A one-dimensional complex A₂B with contact forces

The real line holds two bosons A of mass 3 and charge −1 and one particle B of mass 4 and charge 4. H = Σpᵢ²/2mᵢ + Σgᵢⱼδ(xᵢ − xⱼ) over three pairs (ħ = 1), with the charges' products g(AA) = 1 and g(AB) = −4. Is A₂B stable, and where is the bottom E of its spectrum?

Decimal bounds, including those on the margin of stability, are rounded outwards (lower ones down, upper ones up). Percentages come from the printed bounds.

A pair of reduced mass μ has the cusp exp(−κ|x|), with κ = −μg: κ(AA) = −1 × 3/2 = −3/2 and κ(AB) = 4 × 12/7 = 48/7. So AB is bound at −½ × 48/7 × 4 = −96/7.

Hall–Post: the internal kinetic energy is the sum of the pairs' relative ones with weights (mᵢ + mⱼ)/10, and each weight divides that pair's energy. Dropping the AA repulsion leaves E ≥ −2 × (96/7)/(7/10) = −1920/49 ≥ −39.1837.

Barta: E is at least the least Hψ/ψ of any positive ψ. The product ψ of the three cusps cancels every δ, and decays in each gap at the rate a = Σκ of the pairs spanning it. With vᵢ = −∂ᵢ ln ψ/mᵢ, the two orderings up to reflection have
ordering | a | v | Hψ/ψ = −Σ½mv² | probability
AAB | 75/14, 96/7 | −25/14, −39/14, 24/7 | −1875/392 − 4563/392 − 1152/49 = −7827/196 | 25/57
ABA | 75/14, 75/14 | −25/14, 0, 25/14 | −1875/392 − 1875/392 = −1875/196 | 32/57
The least value, in AAB, proves E ≥ −7827/196 ≥ −39.9337. The probabilities go as 1/Πa, halved for ABA with no separate mirror image, and averaging gives E ≤ −12175/532 ≤ −22.8853.

The v need not be a gradient. Squaring ∂ᵢ + mᵢvᵢ proves E ≥ −max Σ½mv² whenever the separation speeds of two neighbours, before and after their exchange, add up to at least −2g: −2 for AA and 8 for AB. The optimum rounds to this, with v reversed and negated in mirror images.
ordering | v | Σ½mv²
AAB | −1.33, −2.33, 2.74 | 25.8119
ABA | −2.93, 0, 2.93 | 25.7547
In AAB, for instance, AA has 2 × (−1) = −2 and AB has 5.07 + 2.93 = 8 with ABA. Hence E ≥ −25.8119.

For an upper bound, let the rate in a gap depend freely on the two groups that it separates: a = 6.7 for A–AB and 12.5 for B–A₂.
ordering | probability | v | Σ½mv² | contacts Σga
AAB | 0.5174 | −67/30, −29/15, 3.125 | 32.62 | 6.7 − 50 = −43.3
ABA | 0.4826 | −67/30, 0, 67/30 | 14.96 | −26.8 − 26.8 = −53.6
The unrounded entries give E ≤ −24.1728, and sums of 3, 8 and 24 such functions, with identical particles told apart and then symmetrized, give −24.5680, −24.6623 and −24.6775 (0.81 s).

Against E ≤ −24.6775, relative gaps are 59% for Hall–Post, 62% for Barta and 4.5% for the unrounded v, whose bound is −25.7900 (6 ms). Dropping the AA repulsion lowers that to −28.819. Uncertified, the optimum's multipliers (and the trial state) give probability 0.616 (0.549) to AAB and 0.384 (0.451) to ABA, while ⟨δ⟩ is 2.45 (3.19) for AA and 6.75 (6.57) for AB.

Thresholds are −96/7 for A + AB and 0 for B + A₂. So A₂B is stable, by at least 10.9632 and at most 12.0758, against A + AB.